10 repelling beads joined by 13 springs

Classical beads a to j move in a plane. Each of the springs ab, ag, bc, bh, bj, cd, de, di, dj, ef, fg, fi, gh has the energy r²/2, and each of the 45 pairs of beads adds 1/r, r being their distance. Springs can cross. Enclose the lowest energy E₀.

Bounds are rounded outwards (lower ones down, upper ones up), the best c down, and energies in other dimensions up. Unless stated otherwise, gaps come from the printed bounds.

For any w > 0, 1/r ≥ m(w) − wr²/2 with m = (3/2)w^(1/3), and equality at w = 1/r³. Giving each pair a weight w leaves Σ m(w) plus a quadratic form in the positions, with the matrix Ω = L − L(w), where L is the springs' graph Laplacian and L(w) that of the weights. So Ω ⪰ 0 proves E₀ ≥ Σ m(w).

Equal weights. The degrees are 2, 4, 2, 4, 2, 3, 3, 2, 2, 2, and det(λ − L) = λ(λ − 2)³(λ − 4)(λ² − 6λ + 4)(λ³ − 10λ² + 28λ − 20). Its lowest nonzero root, 0.7639, must cover the eigenvalue 10w of L(w), so w = 0.07639 and E₀ ≥ 28.64.

Paths. There are 13, 18, 14 pairs at graph distances D = 1, 2, 3. Try w = c/D³. By Cauchy–Schwarz a pair's r² is at most D times the sum of r² along a shortest path, so it loads each spring there by c/D², shared equally among such paths. The loads, divided by c, are
fg: 1 + 4/4 + 6/9 = 2.6667
bc bj cd dj: 1 + 3/4 + 3/9 = 2.0833
ab bh de di: 1 + 3/4 + (5/2)/9 = 2.0278
ag ef fi gh: 1 + 2/4 + (7/2)/9 = 1.8889
Loads up to 1 keep Ω ⪰ 0, so c ≈ 0.3750. The unrounded c gives m ≈ 1.0817, 0.5408, 0.3606 and E₀ ≥ 28.84. Testing Ω directly allows c = 0.5356, for 32.48.

Free weights. E is convex in the Gram matrix of the beads, so its minimum in 9 dimensions is easy to find, and its unrounded distances give the best w, here rounded down.
pairs | D | r | w | m | r in 2D
ab bh de di | 1 | 1.344 | 0.412 | 1.1162 | 1.13–1.55
ag ef fi gh | 1 | 1.260 | 0.5 | 1.1906 | 1.02–1.51
bc bj cd dj | 1 | 1.356 | 0.401 | 1.1061 | 1.13–1.58
fg | 1 | 1.573 | 0.256 | 0.9524 | 1.67
ac aj ce ch ci ej hj ij | 2 | 2.432 | 0.0695 | 0.6167 | 1.63–3.12
af eg fh gi | 2 | 2.518 | 0.0626 | 0.5956 | 2.14–3.02
ah ei | 2 | 1.370 | 0.388 | 1.0940 | 1.00
bd | 2 | 2.017 | 0.121 | 0.7419 | 2.25
bg df | 2 | 1.825 | 0.164 | 0.8211 | 2.15
cj | 2 | 1.352 | 0.404 | 1.1089 | 0.99
ad be bi dh | 3 | 2.810 | 0.045 | 0.5335 | 2.46–3.42
ae ai eh hi | 3 | 3.172 | 0.0313 | 0.4727 | 2.12–4.11
bf dg | 3 | 2.550 | 0.0602 | 0.5879 | 2.89
cf cg fj gj | 3 | 2.629 | 0.055 | 0.5704 | 2.39–3.34
Ω has the diagonal 0.391, 1.939, 0.406, 1.939, 0.391, 1.285, 1.285, 0.391, 0.391, 0.406, and exact elimination finds only the positive pivots 0.391, 1.05, 0.162, 0.238, 0.01, 0.02, 0.006, 0.001, 0.001. So E₀ ≥ 35.08. Weights of 14 digits (<0.01 s) give 35.09, and with the best of 150 descents in 2D,
35.09 ≤ E₀ ≤ 36.49.

Relative to the upper bound, the gap is 22% with equal weights, 21% with paths, 11% with the best c and 3.8% with free weights. The relaxed optimum spans 5 dimensions (numerically), with Σx² = 12.4, 7.30, 0.938, 0.938, 0.914 along its principal axes. The trial has Σx² = 14.6, 9.85. Of the gap, from unrounded values, 1.8% is the quadratic form Ω, and the tangents lose 98.2%, led by the rows of ac (18.8%), ah (14.1%) and ag (13.0%). The best energies found in 1D (47.68) and in 3D (35.13) obey the same bound.